Which solvable potential comes closest to a Coulomb potential with an exponential well?

In the continuum in three dimensions, H = −½∇² + V(r) in atomic units, with V(r) = −1/r − 8e^(−r). With n radial nodes, bound the levels (n = 0, ℓ = 0), (n = 1, ℓ = 0), (n = 0, ℓ = 2) and (n = 1, ℓ = 1) by pointwise comparison with solvable potentials. Errors, in brackets, are relative to the binding energy.

Bounds are rounded outwards (lower ones down, upper ones up). Errors and the gap come from the printed numbers.

Let U be V plus the centrifugal term. If U − W ≥ c everywhere, min–max puts each level above c plus W's level, and U − W ≤ c puts it below. Each c is proved in interval arithmetic, for rounded parameters. Only some of the forms tried are listed. On each side the last is the best, leaving aside any that barely improves on a simpler one. Errors are measured from the middle of the node count's interval.

For n = 0, ℓ = 0, U = −1/r − 8e^(−r), and a validated node count gives −4.185 < E < −4.184.
- The Coulomb form, W = ½[s(s − 1)/r² − b/r], has the level ½[−b²/(2n + 2s)²]. With s = 1 and b = 4.21: W = −2.105/r and U − W ≥ −2.649, tightest at r ≈ 0.47. Adding ½[−(4.21/2)²] ≈ −2.216 gives E ≥ −4.87 (16%).
- The Pöschl–Teller form, W = ½[α²s(s − 1)/sinh²(αr) − α²b(b + 1) sech²(αr)], has the level ½[−α²(b − s − 2n)²] if b > s + 2n. With α = 1.8, s = 0.79 and b = 1.66: W = −0.268758/sinh²(1.8r) − 7.153272 sech²(1.8r) and U − W ≥ −3.342, tightest at r ≈ 0.17 and 0.77. Adding ½[−(1.8·0.87)²] ≈ −1.226 gives E ≥ −4.57 (9.2%).
- From below, the search found no gain from moving s away from 1 in the Coulomb form.
- Kratzer, with s = 1.75 and b = 10.3: W = 0.65625/r² − 5.15/r and U − W ≤ 0.913, tightest at r ≈ 0.40 and 2.9. Adding ½[−(10.3/3.5)²] ≈ −4.330 gives E ≤ −3.41 (19%).
- Pöschl–Teller, with α = 1, s = 1 and b = 3.66: W = −8.5278 sech²(r) and U − W ≤ 0.027, tightest at r ≈ 0.65 and ∞. Adding ½[−(1·2.66)²] ≈ −3.538 gives E ≤ −3.51 (16%).
- The trigonometric Rosen–Morse form, W = ½[s(s − 1)α²/sin²(αr) − bα cot(αr)], has the level ½[−b²/(2n + 2s)² + α²(n + s)²] inside a wall at π/α. With α = 1.5, s = 1.15 and b = 4.08: W = 0.1940625/sin²(1.5r) − 3.06 cot(1.5r) and U − W ≤ −3.875, tightest at r ≈ 0.21 and 0.84. Adding ½[1.725² − (4.08/2.3)²] ≈ −0.086 gives E ≤ −3.96 (5.4%).
The gap is 15%. This is how far the two best curves lie from U:
r | 0.15 | 0.32 | 0.61 | 1 | 1.5
probability inside r | 2% | 14% | 50% | 85% | 98%
Pöschl–Teller, below | 0.044 | 0.355 | 0.085 | 0.171 | 1.023
trigonometric Rosen–Morse, above | 0.206 | 0.092 | 0.066 | 0.046 | 1.368

For n = 1, ℓ = 0, U = −1/r − 8e^(−r), and a validated node count gives −1.119 < E < −1.118.
- Pöschl–Teller, with α = 1, s = 0.71 and b = 3.62: W = −0.10295/sinh²(r) − 8.3622 sech²(r) and U − W ≥ −1.001, tightest at r ≈ 0.18 and 1.8. Adding ½[−(1·0.91)²] ≈ −0.414 gives E ≥ −1.42 (27%).
- Pöschl–Teller, with α = 0.63, s = 1 and b = 4.73: W = −5.378570505 sech²(0.63r) and U − W ≤ 0.003, tightest at r ≈ 1.5 and ∞. Adding ½[−(0.63·1.73)²] ≈ −0.594 gives E ≤ −0.59 (47%).
- Kratzer, with s = 1.8 and b = 10.6: W = 0.72/r² − 5.3/r and U − W ≤ 0.958, tightest at r ≈ 2.8. Adding ½[−(10.6/5.6)²] ≈ −1.791 gives E ≤ −0.83 (26%).
- Trigonometric Rosen–Morse, with α = 0.51, s = 1.45 and b = 7.49: W = 0.084857625/sin²(0.51r) − 1.90995 cot(0.51r) and U − W ≤ −0.522, tightest at r ≈ 0.29 and 2.1. Adding ½[1.2495² − (7.49/4.9)²] ≈ −0.3876 gives E ≤ −0.90 (20%).

For n = 0, ℓ = 2, U = −1/r − 8e^(−r) + 3/r², and a validated node count gives −0.4488 < E < −0.4487.
- Pöschl–Teller, with α = 0.64, s = 2.48 and b = 3.65: W = 0.75169792/sinh²(0.64r) − 3.475968 sech²(0.64r) and U − W ≥ −0.1867, tightest at r ≈ 1.1 and 2.5. Adding ½[−(0.64·1.17)²] ≈ −0.2804 gives E ≥ −0.468 (4.3%).
- Pöschl–Teller, with α = 0.63, s = 3 and b = 4.34: W = 1.1907/sinh²(0.63r) − 4.59919782 sech²(0.63r) and U − W ≤ 0.0005, tightest at r ≈ 1.7 and ∞. Adding ½[−(0.63·1.34)²] ≈ −0.3563 gives E ≤ −0.355 (21%).
- Kratzer, with s = 3.47 and b = 13.1: W = 4.28545/r² − 6.55/r and U − W ≤ 1.3718, tightest at r ≈ 2.1. Adding ½[−(13.1/6.94)²] ≈ −1.7815 gives E ≤ −0.409 (8.9%).
- The Eckart form, W = ½[s(s − 1)α²/sinh²(αr) − bα coth(αr)], has the level ½[−b²/(2n + 2s)² − α²(n + s)²] if b > 2α(n + s)². With α = 0.38, s = 3.85 and b = 18.5: W = 0.7922145/sinh²(0.38r) − 3.515 coth(0.38r) and U − W ≤ 3.5216, tightest at r ≈ 1.1. Adding ½[−(18.5/7.7)² − 1.463²] ≈ −3.9564 gives E ≤ −0.434 (3.3%).

For n = 1, ℓ = 1, U = −1/r − 8e^(−r) + 1/r², and a validated node count gives −0.3212 < E < −0.3211.
- Pöschl–Teller, with α = 0.65, s = 1.54 and b = 4.28: W = 0.1756755/sinh²(0.65r) − 4.773912 sech²(0.65r) and U − W ≥ −0.2647, tightest at r ≈ 0.62 and 3.1. Adding ½[−(0.65·0.74)²] ≈ −0.1157 gives E ≥ −0.381 (19%).
- Kratzer, with s = 2.45 and b = 10.9: W = 1.77625/r² − 5.45/r and U − W ≤ 1.0042, tightest at r ≈ 2.7. Adding ½[−(10.9/6.9)²] ≈ −1.2477 gives E ≤ −0.243 (24%).
- Eckart, with α = 0.31, s = 2.76 and b = 14.4: W = 0.23340768/sinh²(0.31r) − 2.232 coth(0.31r) and U − W ≤ 2.232, tightest at r ≈ 3.1 and ∞. Adding ½[−(14.4/7.52)² − 1.1656²] ≈ −2.5127 gives E ≤ −0.280 (13%).

By these comparisons, the step from (n = 1, ℓ = 0) up to (n = 0, ℓ = 2) is between 0.43 and 0.99, which proves their order.